Limits on short-range order in an alloy on the compressed body-centred tetragonal lattice

The infinite compressed body-centred tetragonal lattice consists of the integer points (x, y, z) with all three coordinates even or all odd, with metric R² = 2x² + 2y² + z². A fraction θ of the sites hold solute atoms (n = 1), and the rest host atoms (n = 0). Each symmetry class of pairs has a mean P = ⟨nᵢnⱼ⟩ and a Warren–Cowley parameter α = (P − θ²)/(θ − θ²).

class | R² | example | pairs per site
1 | 4 | (0,0,0) to (0,0,2) | 1
2 | 5 | (0,0,0) to (1,1,1) | 4
3 | 8 | (0,0,0) to (2,0,0) | 2

Bound α₃ from both sides, over all arrangements with (θ, α₁, α₂) = (1/2, 0.8, 0.6), (2/5, −0.1, −0.5) or (1/4, −0.1, −0.2).

An inequality that holds in every state of a small cluster can be averaged over all the cluster's symmetry images. That makes it a linear constraint on the moments (θ, P₁, P₂, P₃) in any configuration, periodic or not. Below, a, b, c, … are the values on a cluster's sites, in order, and brackets give the classes of their pairs. Coexisting domains of periodic structures attain any weighted mean of their moments.

For (1/2, 0.8, 0.6), P = (1 + α)/4.
Trivially P₁ ≥ 0, so α₁ ≥ −1. Let I be solute atoms only where x − z ≡ 0 mod 4 (2-site cell, space group C2/m), with moments (1/2, 0, 1/4, 1/4). Pure I attains it.
On the pair a (0,0,0), b (0,0,2) [in class 1], L₁ = ⟨b(1−a)⟩ = θ − P₁ ≥ 0.
P₁ = θ − L₁ ≤ 1/2, so α₁ ≤ 1. Let II be the pure host, with moments (0, 0, 0, 0). Let III be the pure solute, with moments (1, 1, 1, 1). The mixture (1/2) II + (1/2) III attains it.

Now fix α₁ = 0.8, so that P₁ = 9/20.
On the triangle a (0,0,0), b (1,1,1), c (0,0,2) [ac in class 1; ab, bc in 2], the integer N = a+b+c has ⟨N⟩ = 3θ and ⟨N²⟩ = 3θ + 2P₁ + 4P₂, so (N−1)(N−2) ≥ 0 gives L₂ = 1 − 3θ + P₁ + 2P₂ ≥ 0.
P₂ = (3θ + L₂ − 1 − P₁)/2 ≥ 1/40, so α₂ ≥ −9/10. Let IV be solute atoms only where x ≡ 0 mod 2 (2-site cell, space group P4/mmm), with moments (1/2, 1/2, 0, 1/2). The mixture (1/10) I + (9/10) IV attains it.
On the sites of L₂, (a−b+c)(a−b+c−1) ≥ 0 gives L₃ = θ + P₁ − 2P₂ ≥ 0.
P₂ = (θ + P₁ − L₃)/2 ≤ 19/40, so α₂ ≤ 9/10. The mixture (9/20) II + (1/10) I + (9/20) III attains it.

Now fix α₂ = 0.6, so that P₁ = 9/20 and P₂ = 2/5.
On (0,0,0), (2,0,0), (1,1,1) [ac, bc in 2; ab in 3], (a+b−c)(a+b−c−1) ≥ 0 gives L₄ = θ − 2P₂ + P₃ ≥ 0.
P₃ = 2P₂ + L₄ − θ ≥ 3/10, so α₃ ≥ 1/5. Let V be solute atoms only where x + y + z ≡ 0, 1 mod 4 (4-site cell, space group I4₁/amd), with moments (1/2, 0, 1/4, 0). Let VI be solute atoms only where x − y ≡ 0 mod 4 (2-site cell, space group Cmmm), with moments (1/2, 1/2, 1/4, 0). The mixture (3/10) II + (1/10) V + (3/10) VI + (3/10) III attains it.
On (0,0,0), (2,0,0) [in class 3], L₅ = ⟨b(1−a)⟩ = θ − P₃ ≥ 0.
P₃ = θ − L₅ ≤ 1/2, so α₃ ≤ 1. Let VII be solute atoms only where z ≡ 0, 1 mod 4 (4-site cell, space group P4/nmm), with moments (1/2, 0, 1/4, 1/2). The mixture (3/8) II + (1/10) VII + (3/20) IV + (3/8) III attains it. These bounds on α₃ span 40% of a lone pair's range, −1 to 1. They rule out α₃ = 0.

For (2/5, −0.1, −0.5), P = (4 + 6α)/25, so P₁ = 17/125 and P₂ = 1/25.
On the tetrahedron a (1,1,−1), b (0,0,0), c (2,0,0), d (1,1,1) [ad in 1; ab, ac, bd, cd in 2; bc in 3], N = a+b+c+d has ⟨N⟩ = 4θ and ⟨N²⟩ = 4θ + 2P₁ + 8P₂ + 2P₃, so (N−1)(N−2) ≥ 0 gives L₆ = 1 − 4θ + P₁ + 4P₂ + P₃ ≥ 0.
P₃ = 4θ + L₆ − 1 − P₁ − 4P₂ ≥ 38/125, so α₃ ≥ 3/5. Let VIII be solute atoms only where x + y + z ≡ 0 mod 4 (4-site cell, space group I4/mmm), with moments (1/4, 0, 0, 0). Let IX be solute atoms only where z ≡ 0 mod 3 (3-site cell, space group I4/mmm), with moments (1/3, 0, 0, 1/3). The mixture (8/125) VIII + (63/125) IX + (4/25) V + (34/125) IV attains it.
P₃ = θ − L₅ ≤ 2/5, so α₃ ≤ 1. The mixture (2/125) II + (69/125) IX + (4/25) VII + (34/125) IV attains it. These bounds on α₃ span 24% of a lone pair's range, −2/3 to 1. They rule out α₃ = 0.

For (1/4, −0.1, −0.2), P = (1 + 3α)/16, so P₁ = 7/160 and P₂ = 1/40.
Trivially P₃ ≥ 0, so α₃ ≥ −1/3. The mixture (1/10) II + (4/5) VIII + (1/80) V + (7/80) VI attains it.
P₃ = θ − L₅ ≤ 1/4, so α₃ ≤ 1. The mixture (11/32) II + (15/32) IX + (1/10) VII + (7/80) IV attains it. These bounds on α₃ span 100% of a lone pair's range, −1/3 to 1.

The searches whose results were kept took 0.02 s, with candidate clusters and inequalities already listed.